Local energies of the spin-(½, 1) Heisenberg comb

Each cell n ∈ ℤ has spins aₙ and bₙ of lengths ½ and 1 (ħ = 1), and

H = Σₙ [aₙ·aₙ₊₁ − 0.5 aₙ·bₙ].

Bound the ground-state energy per cell, e, by Barta's inequality with Jastrow functions.

Bounds are rounded outwards (lower ones down, upper ones and ⟨H⟩ up). Gaps come from the printed bounds.

Turning a₁, b₁, a₃, b₃, … by π about z leaves no positive off-diagonal element. The ground state is then nonnegative, so for any ψ > 0, e is an average of the local energy Hψ/ψ per cell over configurations, and at least its minimum. For spins of length s and z component m, put ψ = φ Π √binomial(2s, s + m). A step from m to m ± 1 then contributes s ∓ m in place of a square root. A pattern lists the sites in the order a₁, b₁, a₂, … and repeats. In patterns, +, 0 and − are m = 1, 0 and −1.

For φ = 1 the local energy is 0 on ↑+ and −1 on ↑+↓+, and a search of all patterns finds nothing lower than −1.

For φ = Πₙ u^(2 aᶻₙbᶻₙ) v^(2 aᶻₙaᶻₙ₊₁) w^((bᶻₙ)²), lowering aᶻₙ and raising aᶻₙ₊₁ multiplies φ by u^(−2bᶻₙ + 2bᶻₙ₊₁) v^(−2aᶻₙ₋₁ + 2aᶻₙ₊₂); lowering aᶻₙ and raising bᶻₙ, by u^(−2bᶻₙ − 1) v^(−2aᶻₙ₋₁ − 2aᶻₙ₊₁) w^(2bᶻₙ + 1) (with the values before the move).

pattern | local energy | at u = 15/14, v = 10/13, w = 9/7
↑+ | 0 | 0.0000
↑0 | 0.25 − 0.25u⁻¹v⁻²w | −0.2570
↑− | 0.5 − 0.5uv⁻²w⁻¹ | −0.2042
↑+↑0 | 0.125 − 0.125u⁻¹v⁻²w | −0.1285
↑+↓− | −0.5 − 0.5u⁻⁴v² | −0.72451
↑0↓0 | −0.25 − 0.25u⁻¹v²w − 0.5v² | −0.7234
↑0↑0↓0↓+ | 0.0625 − 0.1875u⁻¹w − 0.125(v⁻² + uw⁻¹ + u²v⁻²) | −0.7204
↑0↑0↓0↓0 | −0.25(u⁻¹w + v⁻²) | −0.7225
↑0↑−↓+↓+ | 0.1875 − 0.0625u⁻¹w − 0.375uw⁻¹ − 0.125(u²v⁻² + u⁴v⁻²) | −0.7209
↑0↑−↓+↓0 | 0.125 − 0.125(u⁻¹w + v⁻² + u⁴v⁻²) − 0.25uw⁻¹ | −0.7230

Each piece of the local energy depends on at most seven consecutive spins, so a configuration is a path through overlapping words, and the lowest is a cycle. The table shows a few, including the lowest from a search of them all, the pattern ↑+↓−, so e ≥ −0.7246.

A matrix-product state of bond dimension 32 gives e ≤ −0.623. Each row below optimizes one factor for every product of z components of its type and of even degree. Distances count places in the order above. The factors printed above were simplified, so a row of the same type can do better. A gap is the distance to −0.623 as a fraction of |e| ≈ 0.623.

products | factors | e ≥ | gap | some lowest patterns | ⟨H⟩ in ψ | time
one site | 1 | −1 | 61% | ↑+↓+, ↑0↓0 | −0.49999 | 0.01 s
pairs, distance ≤ 1 | 3 | −1 | 61% | ↑+↓+, ↑0↓0 | −0.49999 | 0.01 s
pairs, distance ≤ 2 | 5 | −0.723 | 16% | ↑+↓−, ↑0↓0, ↑0↑0↓0↓+ | −0.586 | 0.03 s
pairs, distance ≤ 3 | 7 | −0.69601 | 12% | ↑+↓0, ↑−↓+, ↑+↓0↓+↑− | −0.595 | 0.07 s
pairs, distance ≤ 4 | 9 | −0.682 | 9.5% | ↑−↓+, ↑+↑0↓−↓0, ↑+↓−↑0↓0 | −0.610 | 0.3 s
degree ≤ 4, distance ≤ 2 | 9 | −0.716 | 15% | ↑+↓0, ↑+↓−, ↑0↓0 | −0.592 | 0.05 s
degree ≤ 4, distance ≤ 3 | 19 | −0.696 | 12% | ↑+↓+, ↑+↓0, ↑+↓− | −0.594 | 0.2 s

So local energies and that state give −0.682 ≤ e ≤ −0.623. The lower bound comes from the optimized factors of the row “pairs, distance ≤ 4”, by a separate certificate that is not printed. For comparison, locally translation-invariant density matrices on nine spins give e ≥ −0.636 (2 s), a gap of 0.013, which is 4.5 times narrower than the 0.059 of local energies. Altogether, with those density matrices, −0.636 ≤ e ≤ −0.623.